Glauber dynamics of a lattice gas on the Shastry–Sutherland lattice

Every site of the Shastry–Sutherland lattice (each site has 4 axial bonds and 1 diagonal bond) has a particle (●) or none (○). A configuration's weight has a factor 3 per axial bond with both ends occupied, 2 per diagonal bond with both ends occupied and 2 per particle. At rate 1 each site is redrawn given the rest. Bound the generator's least nonzero decay rate Δ, for all large periodic systems whose sides are multiples of 6 cells.

All bounds and ranges are rounded outwards (lower limits down, upper ones up). The percentage width comes from the printed bounds.

Dobrushin's bound. A one-site difference between two coupled copies heals at rate 1. It spreads to a neighbour no faster than its influence, the total variation by which it changes that neighbour's law. So Δ ≥ 1 − Σ influence. Throughout, outside neighbours are treated as independent, even if shared or adjacent, which only adds cases. A site's law, as one neighbour (the partner) changes, with one row for each value of its odds:
other neighbours | odds ●:○ without the partner | P(●) if the partner is ●, ○ | influence
axial bond:
axial ●●●, diagonal ● | 108:1 | 324/325, 108/109 | 216/35425
axial ●●●, diagonal ○ | 54:1 | 162/163, 54/55 | 108/8965
axial ●●○, diagonal ● | 36:1 | 108/109, 36/37 | 72/4033
axial ●●○, diagonal ○ | 18:1 | 54/55, 18/19 | 36/1045
axial ●○○, diagonal ● | 12:1 | 36/37, 12/13 | 24/481
axial ●○○, diagonal ○ | 6:1 | 18/19, 6/7 | 12/133
axial ○○○, diagonal ● | 4:1 | 12/13, 4/5 | 8/65
axial ○○○, diagonal ○ | 2:1 | 6/7, 2/3 | 4/21
diagonal bond:
axial ●●●● | 162:1 | 324/325, 162/163 | 162/52975
axial ●●●○ | 54:1 | 108/109, 54/55 | 54/5995
axial ●●○○ | 18:1 | 36/37, 18/19 | 18/703
axial ●○○○ | 6:1 | 12/13, 6/7 | 6/91
axial ○○○○ | 2:1 | 4/5, 2/3 | 2/15
Here 1 − (4·4/21 + 1·2/15) gives Δ ≥ 11/105.

Pairs. Minus the generator is a sum H of projectors hₓ = 1 − (conditional average over site x), which commute unless adjacent, so H² ≥ H + Σ{h,h′} over bonds. Also {h,h′} ≥ −c(h + h′), with c the two sites' maximal correlation given the rest. The largest distinct values:
bond | their odds without each other | joint weights | c²
axial | 2:1, 2:1 | [[12,2], [2,1]] | 8²/(14·3·14·3) = 16/441
diagonal | 2:1, 2:1 | [[8,2], [2,1]] | 4²/(10·3·10·3) = 4/225
So the largest c on each bond equals the largest influence, and this gains nothing on Dobrushin.

The coefficient of h may depend on the other sites, which h leaves alone. An exact check shows {h,h′} + ah + a′h′ ≥ 0 with these a, listed by the site's odds without its partner, for partner ●, ○:
axial bond: 108:1 → 0.02, −0.02; 54:1 → 0.03, −0.04; 36:1 → 0.04, −0.04; 18:1 → 0.06, −0.07; 12:1 → 0.07, −0.08; 6:1 → 0.15, −0.17; 4:1 → 0.22, −0.13; 2:1 → 0.77, 0.03
diagonal bond: 162:1 → 0.02, −0.02; 54:1 → 0.03, −0.03; 18:1 → 0.05, −0.06; 6:1 → 0.11, −0.14; 2:1 → 0.63, −0.02
Over its bonds, a site's a add up, for example, to 4·0.02 + 0.02 = 0.1 amid axial ●●●●, diagonal ●; −0.02 + 3·0.04 + 0.03 = 0.13 amid axial ●●●○, diagonal ●; −2·0.04 + 2·0.07 + 0.05 = 0.11 amid axial ●●○○, diagonal ●; 4·0.03 − 0.02 = 0.1 amid axial ●●●●, diagonal ○; −0.04 + 3·0.06 − 0.03 = 0.11 amid axial ●●●○, diagonal ○; −2·0.07 + 2·0.15 − 0.06 = 0.1 amid axial ●●○○, diagonal ○; −3·0.08 + 0.22 + 0.11 = 0.09 amid axial ●○○○, diagonal ●. The largest possible sum is 0.13, so Δ ≥ 0.87.

Clusters. A semidefinite program shares the products in H² among the bonds and the connected sets of k sites, so that each set's Σb{h,h′} + Σah is ≥ 0 for every boundary. Then Δ ≥ 1 − Σa, summed over the sets that contain a site.
k | shapes | boundary cases | Δ ≥ (each a constant) | Δ ≥ (each a depends on the neighbours) | unknowns in the latter | seconds
2 | 2 | 51 | 0.104 | 0.917 | 26 | 0.08
3 | 3 | 487 | 0.433 | 0.9633 | 143 | 2
Without the positive products of non-neighbours, k = 3 gives 0.950.

Upper bound. Δ ≤ ⟨H²⟩/⟨H⟩ for any test function. Take Σεₓuₓ, with u = 1, 0 on ●, ○ and ε of one sign. With dₓ = hₓuₓ, the ratio is 1 + 2Σ_bonds Re(ε*ε′)⟨dd′⟩/Σ_sites |ε|²⟨d²⟩. Each average lies between its extremes over all boundary conditions of a surrounding patch:
patch | ⟨d²⟩ | ⟨dd′⟩ axial | ⟨dd′⟩ diagonal | Δ ≤
9 sites (0.03 s) | 0.00315 to 0.0036 | −0.000037 to −0.000019 | −0.000026 to −0.00001 | 0.977
14 sites (0.07 s) | 0.00315 to 0.00328 | −0.000023 to −0.000019 | −0.000012 to −0.00001 | 0.974
20 sites (2 s) | 0.003154 to 0.003161 | −0.000021 to −0.000019 | −0.000011 to −0.00001 | 0.9728
Per cell, the last is 1 + (−16·0.000019 − 4·0.00001)/(4·0.003161). So 0.9633 ≤ Δ ≤ 0.9728, a width of 0.98% of the upper bound.